Consistent marginals for the spin-½ XYZ chain

Each site n ∈ ℤ has a spin Sₙ of length ½ (ħ = 1), and

H = Σₙ [SˣₙSˣₙ₊₁ + 0.75 SʸₙSʸₙ₊₁ + 0.8 SᶻₙSᶻₙ₊₁].

Bound the ground-state energy per site, e, by requiring a cluster's density matrix to look translation invariant.

Gaps and percentages come from the printed, rounded numbers, unless stated otherwise.

On S₁…S₄, sharing each term equally among its copies gives

K = (1/3) (Sˣ₁Sˣ₂ + Sˣ₂Sˣ₃ + Sˣ₃Sˣ₄) + (1/4) (Sʸ₁Sʸ₂ + Sʸ₂Sʸ₃ + Sʸ₃Sʸ₄) + (4/15) (Sᶻ₁Sᶻ₂ + Sᶻ₂Sᶻ₃ + Sᶻ₃Sᶻ₄),

whose translates add up to H. The sectors of K begin at −0.45864 for even parity of the number of steps down from all spins up and −0.294 for odd. So e ≥ −0.4587 (bounds are verified and rounded outwards). Averaged over translations, the true state has the same reduced density matrix (marginal) on S₁S₂S₃ and S₂S₃S₄, and minimizing ⟨K⟩ under that condition raises the bound to −0.4263. To see what matters, each row below requires one more operator to have the same mean on all its copies in the cluster. Each was picked for its gain and simplicity, from up to 13 tried at that step.

operator | copies' means in the previous optimal density matrix | e ≥ | part of the full gain so far
SˣₙSˣₙ₊₁ | −0.23, −0.10, −0.23 | −0.4263 | 100%

The multipliers of these conditions add terms that cancel between translates. Rounded, they give the certificate

K′ = 0.1 Sˣ₁Sˣ₂ + 0.8 Sˣ₂Sˣ₃ + 0.1 Sˣ₃Sˣ₄ + 0.2 Sʸ₁Sʸ₂ + 0.35 Sʸ₂Sʸ₃ + 0.2 Sʸ₃Sʸ₄ + 0.3 Sᶻ₁Sᶻ₂ + 0.2 Sᶻ₂Sᶻ₃ + 0.3 Sᶻ₃Sᶻ₄.

The sectors of K′ begin at −0.4268 for even parity and −0.357 for odd. So e ≥ −0.4268. The last row's −0.4263 uses the multipliers before rounding, in a separate certificate.

On S₁…S₅, equal shares give −0.4110, and equal marginals on S₁…S₄ and S₂…S₅ give −0.3985.

operator | copies' means in the previous optimal density matrix | e ≥ | part of the full gain so far | lost if only this row is dropped (from unrounded values)
SˣₙSˣₙ₊₁ | −0.202, −0.141, −0.141, −0.202 | −0.4006 | 83% | 10%
SᶻₙSᶻₙ₊₁ | −0.160, −0.144, −0.144, −0.160 | −0.3990 | 96% | 5%
SʸₙSʸₙ₊₁ | −0.153, −0.145, −0.145, −0.153 | −0.3985 | 100% | 4%

Rounded, the multipliers of these conditions give

K″ = 0.2 Sˣ₁Sˣ₂ + 0.3 Sˣ₂Sˣ₃ + 0.3 Sˣ₃Sˣ₄ + 0.2 Sˣ₄Sˣ₅ + 0.1 Sʸ₁Sʸ₂ + 0.275 Sʸ₂Sʸ₃ + 0.275 Sʸ₃Sʸ₄ + 0.1 Sʸ₄Sʸ₅ + 0.1 Sᶻ₁Sᶻ₂ + 0.3 Sᶻ₂Sᶻ₃ + 0.3 Sᶻ₃Sᶻ₄ + 0.1 Sᶻ₄Sᶻ₅.

The sectors of K″ begin at −0.399302 for even parity and −0.399302 for odd. So e ≥ −0.39931. The last row's −0.3985 uses the multipliers before rounding, in a separate certificate.

Matrix-product states of bond dimension χ give e ≤ −0.368 (χ = 2), −0.377 (χ = 4) and −0.378 (χ = 8 to 32). The best product state found has −0.250, so the correlation energy is about 0.128. The table's three lower bounds impose no condition, equal means for the terms of H, and equal marginals. The gap from the third to −0.378 is given relative to the correlation energy.

cluster | states | no condition | terms of H | marginals | gap | time
S₁S₂ | 4 | −0.6375 | −0.6375 | −0.6375 | 203% | 0.3 s
S₁S₂S₃ | 8 | −0.4263 | −0.4263 | −0.4263 | 38% | 0.02 s
S₁…S₄ | 16 | −0.4587 | −0.4263 | −0.4263 | 38% | 0.03 s
S₁…S₅ | 32 | −0.4110 | −0.3985 | −0.3985 | 16% | 0.04 s
S₁…S₆ | 64 | −0.425 | −0.3985 | −0.3985 | 16% | 0.06 s
S₁…S₇ | 128 | −0.404 | −0.390 | −0.390 | 9.4% | 0.4 s

Hence −0.390 ≤ e ≤ −0.378. The lower bound comes from the marginals on S₁…S₇, by a separate certificate that is not printed. On S₁…S₇, operators outside H add nothing to the digits of −0.390.

uncertified mean | optimum on 4 spins | on 7 | trial state
SˣₙSˣₙ₊₁ | −0.177 | −0.165 | −0.162
SʸₙSʸₙ₊₁ | −0.159 | −0.143 | −0.138
SᶻₙSᶻₙ₊₁ | −0.162 | −0.146 | −0.141

The optimum has entropy under 0.01 bits on S₁…S₄ but 1.00 on S₁S₂S₃, a drop that no translation-invariant state can have. On S₁…S₇ the drop is 0.34 bits.

With coefficient g on O = SᶻₙSᶻₙ₊₁, equal marginals within S₁…S₆ and freshly optimized trial states with χ ≤ 16 give:

g | e ≥ | e ≤ | product state | gap | ⟨O⟩ at the optimum | in the trial state
0.4 | −0.343 | −0.327 | −0.250 | 21% | −0.129 | −0.115
0.8 | −0.3985 | −0.378 | −0.250 | 16% | −0.150 | −0.141
1.2 | −0.463 | −0.439 | −0.300 | 17% | −0.170 | −0.166
1.6 | −0.535 | −0.511 | −0.400 | 22% | −0.187 | −0.191
2.4 | −0.695 | −0.677 | −0.600 | 23% | −0.212 | −0.220